Delsarte–Yudin bounds for 29 pure states on ℂP² with the double-Gaussian potential exp(−3r²) − 0.25 exp(−0.75r²)

N = 29 pure states of a system with 3 levels act as classical particles. Unit vectors x and y have the distance r = √(1 − |⟨x,y⟩|²). The energy E sums exp(−3r²) − 0.25 exp(−0.75r²) over all 406 pairs, and E₀ is its minimum. Particles may coincide.

Bounds are rounded outwards (lower ones down, upper ones up). Gaps and the slack on the trial come from the printed bounds, and shares of the slack are rounded so that they add up.

Write exp(−3r²) − 0.25 exp(−0.75r²) as f(t), with t = |⟨x,y⟩|². The zonal polynomials of ℂP² are P₁ = (3t − 1)/2, P₂ = (10t² − 8t + 1)/3, P₃ = (35t³ − 45t² + 15t − 1)/4, P₄ = (126t⁴ − 224t³ + 126t² − 24t + 1)/5, P₅ = (462t⁵ − 1050t⁴ + 840t³ − 280t² + 35t − 1)/6, … By the addition theorem, each structure factor S_k = 1 + (2/29) Σ_pairs P_k(t) is a sum of squares. For h = Σ c_k P_k,
E = 420.5 c₀ − 14.5 h(1) + Σ_pairs (f − h) + 14.5 Σ_(k≥1) c_k S_k,
so E₀ ≥ 420.5 c₀ − 14.5 h(1) if h ≤ f and c₁, c₂, … ≥ 0. Numerically f = 0.0239 + 0.318 P₁ + 0.266 P₂ + 0.107 P₃ + 0.0285 P₄ + 0.00566 P₅ + 0.000894 P₆ + 0.000117 P₇ + (1.31×10⁻⁵) P₈ + … No coefficient with 1 ≤ k ≤ 20 is below −10⁻⁵.

Linear programs find h, and interval arithmetic proves h ≤ f. The dual optimum (uncertified) gives a particle w partners at each contact point t, and its first negative S_k shows the least degree worth trying next.
degree | t (w) with w ≥ 0.01 | f(t) | lower bound | next S_k ≤ −0.002 (k ≤ 20) | seconds
1 | 0.31 (28) | −0.023 | −9.32 | S₂ = −3.8 | 0.05
2 | 0 (8.4), 0.442 (19.6) | −0.068, 0.023 | −1.76 | S₃ = −1.8 | 0.05
3 | 0.107 (14), 0.513 (14) | −0.059, 0.058 | −0.250 | S₆ = −0.13 | 0.04
6 | 0 (0.35), 0.112 (13.8), 0.514 (13.9) | −0.068, −0.059, 0.059 | −0.2433 | – | 0.05

The best of 300 descents has, numerically, 29 inequivalent sites, with t from 0.006 to 0.647. Its S_k start 5.6×10⁻⁵, 0.00081, 0.0060, 1.2, 2.0, 0.49, 0.70, 1.1. Its verified energy gives −0.2433 ≤ E₀ ≤ −0.1436. Random positions average 9.691, so the correlation energy (the amount that the upper bound saves) is 9.835. Relative to the correlation energy, the gap is 93% at degree 1, 16% at 2, 1.1% at 3 and 1.0% at 6.

A short certificate is exactly
h = 0.02069 + 0.3006 P₁ + 0.2302 P₂ + 0.0661 P₃,
with h ≤ f proved on 12 subintervals. It has h(1) = 0.61759 against f(1) = 0.75, so E₀ ≥ −0.255. Its slack on the trial is 0.111. From unrounded values, the S_k supply 7.8% of that, including S₂ (2.4%) and S₃ (5.2%). The table shares out the rest, assigning the trial's pairs to the nearest local minimum of f − h.
t | P₁, P₂, P₃ | f | h | pairs | share of slack
0.106 | −0.341, 0.088, 0.032 | −0.05944 | −0.05945 | 207 | 43.8%
0.513 | 0.27, −0.157, −0.106 | 0.05850 | 0.05848 | 199 | 48.4%

The same h gives E₀ ≥ 0.010345N² − 0.308795N for every N.
N | lower | upper
27 | −0.796 | −0.684
28 | −0.536 | −0.423
29 | −0.255 | −0.1436
30 | 0.046 | 0.154
31 | 0.368 | 0.503